Closed-form bounds for a benzenoid C₃₄H₂₀ hydrocarbon of eight rings in the Hubbard model

The molecule is C₃₄H₂₀, with the SMILES c1ccc2c(c1)ccc1cc3c(ccc4ccc5c6ccc7ccccc7c6ccc5c43)cc12. Its 34 carbons, numbered in that order, have one π orbital each, and the 41 bonds are 1–2–3–4–5–6, 7–8–…–32, 33–34, 1–6, 4–34, 5–7, 9–34, 11–32, 12–33, 15–32, 18–31, 19–28 and 22–27. The Hamiltonian is H = −t Σ hᵢⱼ + U Σ nᵢ↑nᵢ↓, where hᵢⱼ = Σσ (c†ᵢσ cⱼσ + h.c.) hops along a bond. Here t = 1 and U = 2, so energies are in units of t.

We bracket E₀, the lowest energy of this finite lattice model with 34 π electrons, from the bond graph and its spectrum. Working figures are rounded, while bounds come from interval arithmetic.

Bounds are rounded outwards (lower ones down, upper ones up), and working figures to the nearest. Gaps and percentages come from the printed bounds.

The graph is bipartite, with the 17 atoms 1, 3, 5, 8, 10, 12, 14, 16, 18, 20, 22, 24, 26, 28, 30, 32 and 34 on one sublattice and 17 on the other, so by Lieb's theorem the ground state has spin 0. Its adjacency matrix A has no zero eigenvalues, and the eigenvalues are ±x, where y = x² solves y¹⁷ − 41y¹⁶ + 758y¹⁵ − … − 2500 = 0. So x = 2.58164, 2.45750, 2.30044, 2.03936, 1.81983, 1.61071, 1.56464, 1.41421 (twice), 1.23989, 1.22571, 1, 0.93703, 0.75701, 0.72523, 0.52162 and 0.44908. Dropping the repulsion gives E₀ ≥ −2Σx ≥ −48.117.

At half filling the repulsion equals Σ(nᵢ − 1)². Give each atom all of its repulsion and half of each hop. Its d neighbours act as one orbital with hopping √d/2, so that star's lowest energy is 0.5 − √(0.25 + d). With 20 of degree 2 and 14 of degree 3, E₀ ≥ −20×1.0000 − 14×1.3028 = −38.2392.

Langer and Mattis's bound splits H − 17 by spin, into two copies of Tσ + 0.5Σsᵢ(nᵢσ − ½), where Tσ is one spin's hopping and sᵢ = 2nᵢ,−σ − 1 = ±1 is conserved. With s the diagonal matrix of those signs, each is at least −½tr√(A² + 0.25 − 0.5(As + sA)). Changing sign on one sublattice reverses only the last term, so by concavity it can be dropped:
E₀ ≥ 17 − tr√(A² + 0.25) ≈ 17 − 2(2.6296 + 2.5078 + 2.3542 + 2.0998 + 1.8873 + 1.6865 + 1.6426 + 2×1.5000 + 1.3369 + 1.3238 + 1.1180 + 1.0621 + 0.9072 + 0.8809 + 0.7226 + 0.6721) = −34.6628, and the certified bound is E₀ ≥ −34.663.

Counting closed walks avoids the eigenvalues. From tr A² = 82, Jensen's inequality gives E₀ ≥ 17 − 34√(41/17 + 0.25) ≥ −38.471. The graph has 41 bonds, 62 two-bond paths, 95 three-bond paths, 14 three-armed stars and eight 6-cycles, so tr A⁴ = 2×41 + 4×62 = 330 and tr A⁶ = 2×41 + 12×62 + 6×95 + 12×14 + 12×8 = 1660. The Gauss rule with these moments of y = x² has nodes at the roots of 1124y² − 7345y + 6805, 1.11763 and 5.41707, with weights 23.76596 and 10.23404. It can only overestimate √(y + 0.25), whose fourth derivative is negative, so E₀ ≥ −35.157, which recovers 87% of the 3.808 that Jensen lost.

From above, the free determinant has double occupancy 1/4 on each atom, so E₀ ≤ 17 − 2Σx ≤ −31.116.

The free determinant Φ can also be mixed with Σ(nᵢ↑ − ½)(nᵢ↓ − ½)Φ. Φ's bond orders pᵢⱼ = (sign A)ᵢⱼ run from 0.450 on 4–34 to 0.779 on 7–8. Before rounding, they have Σp⁴ = 5.729 over all pairs and Σp³ = 8.885 over bonds. By Wick's theorem the new state has norm² v = (34 + 2×5.729)/16 = 2.841, and lies (48.116 + 2×8.885)/(4v) = 5.798 above Φ. This two-state mixture has about −31.116 + 2.899 − √(2.899² + 4v), and gives E₀ ≤ −32.663.

With the two-state mixture, −34.663 ≤ E₀ ≤ −32.663, a gap of 6.1% of that state's binding energy from separate atoms. Redoing the closed-form constructions at other U gives:

U | E₀ ≥ | ≤ free determinant | ≤ two-state mixture | gap to the best of these
0.25 | −46.052 | −45.991 | −46.021 | 0.067%
0.5 | −44.107 | −43.866 | −43.986 | 0.28%
1 | −40.559 | −39.616 | −40.070 | 1.2%
3 | −30.030 | −22.616 | −25.546 | 18%
4 | −26.336 | −14.116 | −18.556 | 42%